A lower bound worked in full for FPO with P–F at 3.2 Å, (4e, 4o)

The model geometry is Cs, with these bond lengths in Å: P–O 1.47; P–F 1.61. Angle: F–P–O 110°. From there P–F is set to 3.2 Å, the pieces moving rigidly. H is the Coulomb Hamiltonian of 4 electrons in the 4 natural orbitals of a ¹A′ CASSCF/cc-pVDZ solution, with 14 inner orbitals (12 a′, 2 a″) kept full.

Orbitals (Cs labels; main atomic weights):
1 (a″): π(P–O); O 2p 68%, P 3p 31%
2 (a′): σ(P–F); F 2p 57%, P 3p 36%
3 (a′): σ*(P–F); P 3p 48%, F 2p 43%
4 (a″): π*(P–O); P 3p 64%, O 2p 31%

With E_pq = Σ_σ a†_pσ a_qσ, and leaving out the constant energy of the nuclei and inner orbitals, H = Σ h_pq E_pq + ½ Σ (pq|rs)(E_pq E_rs − δ_qr E_ps). The integrals below, rounded to whole millihartrees (mEh), define this finite model, whose lower bounds say nothing about the continuum. Those not related to them by permutation symmetry are zero.
h₁₁ = −1538, h₂₂ = −1255, h₃₃ = −1201, h₄₄ = −1165, h₁₄ = 132, h₂₃ = 59
(11|11) = 546, (22|22) = 443, (33|33) = 417, (44|44) = 492, (11|22) = 229, (11|33) = 254, (11|44) = 498, (22|33) = 425, (22|44) = 242, (33|44) = 269
(12|12) = 4, (13|13) = 5, (14|14) = 165, (23|23) = 245, (24|24) = 7, (34|34) = 9
(11|14) = −140, (11|23) = 98, (12|13) = 4, (12|24) = 2, (12|34) = 3, (13|24) = 3, (13|34) = 3, (14|22) = 11, (14|33) = 12, (14|44) = −96, (22|23) = −158, (23|33) = −118, (23|44) = 103, (24|34) = 8

Enclose its lowest singlet energy E by a trial state and a certificate short enough to check.

Energy bounds are rounded outwards (lower ones down, upper ones up), and floors on eigenvalues and the certificate's constant are rounded down. Gaps come from the printed energies.

The determinant Φ with occupations |2200⟩ has E₀ = 2h₁₁ + 2h₂₂ + (11|11) + (22|22) + 4(11|22) − 2(12|12) = −3689. These orthogonal functions have its spin:
E₃₂²Φ/2, with coupling to Φ (23|23) = 245, lies −2h₂₂ + 2h₃₃ − (22|22) + (33|33) − 4(11|22) + 4(11|33) + 2(12|12) − 2(13|13) = 180 above it
E₄₁²Φ/2, with coupling to Φ (14|14) = 165, lies −2h₁₁ + 2h₄₄ − (11|11) + (44|44) − 4(11|22) + 4(22|44) + 2(12|12) − 2(24|24) = 738 above it
E₃₁²E₄₂²Φ/4, with coupling to Φ 0
On Φ and these, H − E₀ has the lower triangle [0; 245, 180; 165, 0, 738; 0, 165, 245, 924]. The coefficients 1, −0.7, −0.21, 0.15 give E ≤ −3689 − 320.8492/1.5566 ≤ −3895.12. Full CI, which is numerically exact, gives E ≤ −3895.422, so the correlation energy E₀ − E is 206.422 mEh.

On 4 electrons, H is a sum over pairs of K = (h + h′)/3 + v, where h and h′ act on the pair's two electrons and v is their repulsion. A singlet has on average 3 singlet and 3 triplet pairs. Each costs at least K's lowest eigenvalue for its spin (the D condition). The normalized pair 11 has 2×(−1538)/3 + 546 = −479.3, and 12 has (−1538 − 1255)/3 + 229 ± 4. Here are K's blocks, as rounded lower triangles, each with a floor on its eigenvalues that was proved by exact elimination.
Singlet 11, 14, 22, 23, 33, 44: [−479.3; −135.8, −238.0; 4.0, 2.8, −393.7; 5.7, 6.0, −195.6, −148.7; 5.0, 4.2, 245.0, −139.1, −383.7; 165.0, −73.5, 7.0, 11.3, 9.0, −284.7] ≥ −638.6
Singlet 12, 13, 24, 34: [−698.0; 121.7, −654.0; 57.0, 3.0, −557.7; 3.0, 59.0, 130.7, −510.7] ≥ −819.5
Triplet 12, 13, 24, 34: [−706.0; 113.7, −664.0; −53.0, 3.0, −571.7; 3.0, −53.0, 114.7, −528.7] ≥ −821.0
Triplet 14: −568.0
Triplet 23: at least −638.7
So E ≥ −3×819.5 − 3×821.0 = −4921.5, a gap of 497% of the correlation energy.

Holes give the Q condition. The full shell has the Fock elements F₁₁ = −1538 + 546 + 2×229 − 4 + 2×254 − 5 + 2×498 − 165 = 796, F₂₂ = −1255 + 443 + 2×229 − 4 + 2×425 − 245 + 2×242 − 7 = 724, F₃₃ = −1201 + 417 + 2×254 − 5 + 2×425 − 245 + 2×269 − 9 = 853, F₄₄ = −1165 + 492 + 2×498 − 165 + 2×242 − 7 + 2×269 − 9 = 1164, F₁₄ = −63 and F₂₃ = 173, and the energy tr(h + F) = −1622. Its 4 holes have −F for h and the same repulsion, and form 3 singlet and 3 triplet pairs.
Singlet 11, 14, 22, 23, 33, 44: [15.3; −168.3, 9.7; 4.0, 2.8, −39.7; 5.7, 6.0, −305.0, 144.3; 5.0, 4.2, 245.0, −248.4, −151.7; 165.0, −106.1, 7.0, 11.3, 9.0, −284.0] ≥ −361.8
Singlet 12, 13, 24, 34: [−273.7; 44.3, −290.7; 34.0, 3.0, −380.3; 3.0, 36.0, 53.3, −394.3] ≥ −449.6
Triplet 12, 13, 24, 34: [−281.7; 36.3, −300.7; −30.0, 3.0, −394.3; 3.0, −30.0, 37.3, −412.3] ≥ −450.7
Triplet 14: at least −320.4
Triplet 23: at least −345.7
So E ≥ −1622 − 3×449.6 − 3×450.7 = −4322.9, a gap of 207%.

Subtracting squares first does better. Let γ_pq = ⟨E_pq⟩ and Γ_pq,rs = Σ_στ ⟨a†_pσ a†_qτ a_sτ a_rσ⟩ = Γ_qp,sr = Γ_rs,pq in a real state, so that ⟨H⟩ = Σ h_pq γ_pq + ½ Σ (pr|qs) Γ_pq,rs. ‖B‖² is ⟨B†B⟩ summed over any spin components, P†_pq = a†_p↑a†_q↓ + a†_q↑a†_p↓ (one term if p = q), and T†_pq creates a normalized triplet pair.
s₁ = ‖P†₂₂ − 0.83P†₂₃ + 0.69P†₃₃‖² = 2.8539 − 1.6889γ₂₂ − 1.165γ₃₃ + 2.8054γ₂₃ + 0.5Γ₂₂,₂₂ + 0.6889Γ₂₃,₂₃ + 0.6889Γ₂₃,₃₂ + 0.23805Γ₃₃,₃₃ − 1.66Γ₂₂,₂₃ + 0.69Γ₂₂,₃₃ − 1.1454Γ₂₃,₃₃
s₂ = ‖P†₁₁ − 0.52P†₁₄ + 0.21P†₄₄‖² = 1.5849 − 1.2704γ₁₁ − 0.3145γ₄₄ + 1.2584γ₁₄ + 0.5Γ₁₁,₁₁ + 0.2704Γ₁₄,₁₄ + 0.2704Γ₁₄,₄₁ + 0.02205Γ₄₄,₄₄ − 1.04Γ₁₁,₁₄ + 0.21Γ₁₁,₄₄ − 0.2184Γ₁₄,₄₄
s₃ = ‖T†₁₄‖² = 3 − 1.5γ₁₁ − 1.5γ₄₄ + 0.5Γ₁₄,₁₄ − 0.5Γ₁₄,₄₁
s₄ = ‖E₁₄ + 0.22E₄₁ − 0.02E₂₃ − 0.02E₃₂‖² = 0.0484γ₁₁ + 0.0004γ₂₂ + 0.0004γ₃₃ + γ₄₄ + 1.0484Γ₁₄,₄₁ + 0.0008Γ₂₃,₃₂ + 0.44Γ₁₁,₄₄ − 0.0488Γ₁₂,₄₃ − 0.0488Γ₁₃,₄₂ + 0.0008Γ₂₂,₃₃
s₅ = ‖P†₁₃ + 0.89P†₁₂‖² = 3.5842 − 1.7921γ₁₁ − 0.7921γ₂₂ − γ₃₃ − 1.78γ₂₃ + 0.7921Γ₁₂,₁₂ + 0.7921Γ₁₂,₂₁ + Γ₁₃,₁₃ + Γ₁₃,₃₁ + 1.78Γ₁₂,₁₃ + 1.78Γ₁₂,₃₁
s₆ = ‖P†₁₂ − 0.89P†₁₃‖² = 3.5842 − 1.7921γ₁₁ − γ₂₂ − 0.7921γ₃₃ + 1.78γ₂₃ + Γ₁₂,₁₂ + Γ₁₂,₂₁ + 0.7921Γ₁₃,₁₃ + 0.7921Γ₁₃,₃₁ − 1.78Γ₁₂,₁₃ − 1.78Γ₁₂,₃₁

In ⟨H⟩ − 244.8s₁ − 250s₂ − 111.8s₃ − 150s₄ − 6.8s₅ − 3.2s₆, these coefficients change:
constant: −2.8539×244.8 − 1.5849×250 − 3×111.8 − 3.5842×6.8 − 3.5842×3.2 ≥ −1466.11
γ₁₁: −1538 + 1.2704×250 + 1.5×111.8 − 0.0484×150 + 1.7921×6.8 + 1.7921×3.2 ≈ −1042.04
γ₂₂: −1255 + 1.6889×244.8 − 0.0004×150 + 0.7921×6.8 + 3.2 ≈ −833.03
γ₃₃: −1201 + 1.165×244.8 − 0.0004×150 + 6.8 + 0.7921×3.2 ≈ −906.53
γ₄₄: −1165 + 0.3145×250 + 1.5×111.8 − 150 ≈ −1068.68
γ₁₄: 264 − 1.2584×250 = −50.6
γ₂₃: 118 − 2.8054×244.8 + 1.78×6.8 − 1.78×3.2 ≈ −562.35
Γ₁₁,₁₁: 273 − 0.5×250 = 148
Γ₁₂,₁₂: 229 − 0.7921×6.8 − 3.2 ≈ 220.41
Γ₁₂,₂₁: 4 − 0.7921×6.8 − 3.2 ≈ −4.59
Γ₁₃,₁₃: 254 − 6.8 − 0.7921×3.2 ≈ 244.67
Γ₁₃,₃₁: 5 − 6.8 − 0.7921×3.2 ≈ −4.33
Γ₁₄,₁₄: 498 − 0.2704×250 − 0.5×111.8 = 374.5
Γ₁₄,₄₁: 165 − 0.2704×250 + 0.5×111.8 − 1.0484×150 = −3.96
Γ₂₂,₂₂: 221.5 − 0.5×244.8 = 99.1
Γ₂₃,₂₃: 425 − 0.6889×244.8 ≈ 256.36
Γ₂₃,₃₂: 245 − 0.6889×244.8 − 0.0008×150 ≈ 76.24
Γ₃₃,₃₃: 208.5 − 0.23805×244.8 ≈ 150.23
Γ₄₄,₄₄: 246 − 0.02205×250 ≈ 240.49
Γ₁₁,₁₄: −280 + 1.04×250 = −20
Γ₁₁,₄₄: 165 − 0.21×250 − 0.44×150 = 46.5
Γ₁₂,₁₃: 196 − 1.78×6.8 + 1.78×3.2 ≈ 189.59
Γ₁₂,₃₁: 8 − 1.78×6.8 + 1.78×3.2 ≈ 1.59
Γ₁₂,₄₃: 0.0488×150 = 7.32
Γ₁₃,₄₂: 0.0488×150 = 7.32
Γ₁₄,₄₄: −192 + 0.2184×250 = −137.4
Γ₂₂,₂₃: −316 + 1.66×244.8 ≈ 90.37
Γ₂₂,₃₃: 245 − 0.69×244.8 − 0.0008×150 ≈ 75.97
Γ₂₃,₃₃: −236 + 1.1454×244.8 ≈ 44.39
Sharing each, unrounded, among its equal moments gives new integrals, and a new K.
Singlet 11, 14, 22, 23, 33, 44: [−398.69; −26.07, −333.03; 4.00, 2.83, −357.15; 5.66, 6.00, −68.65, −247.26; 5.00, 4.24, 75.97, −101.16, −303.90; 46.50, −109.08, 7.00, 11.31, 9.00, −231.48] ≥ −411.29
Singlet 12, 13, 24, 34: [−409.20; 1.87, −409.19; 4.57, 6.66, −384.90; 6.66, 6.57, 17.27, −380.40] ≥ −411.28
Triplet 12, 13, 24, 34: [−400.02; 0.27, −400.52; −0.57, −0.66, −398.90; −0.66, −0.57, 1.27, −398.40] ≥ −400.78
Triplet 14: at least −325.12
Triplet 23: at least −399.74
So E ≥ −1466.11 − 3×411.29 − 3×400.78 = −3902.32, a gap of 3.3%, and with the short trial state −3902.32 ≤ E ≤ −3895.12.

What each square buys, with the weights optimized afresh each time:
square | E ≥ with those up to it | E ≥ with all but it
s₁ | −4247 | −4519
s₂ | −4151 | −4215
s₃ | −3983.0 | −4023.9
s₄ | −3917.2 | −3966.9
s₅ | −3907.6 | −3912.1
s₆ | −3902.2 | −3907.6

A semidefinite program over all squares of aa, a†a† and a†a (DQG) certifies −3895.627 (a gap of 0.099%, in 0.02 s). Adding T1 and T2′, the sums of two squares of cubic operators whose three-electron terms cancel, gives −3895.424 (within 0.002 mEh).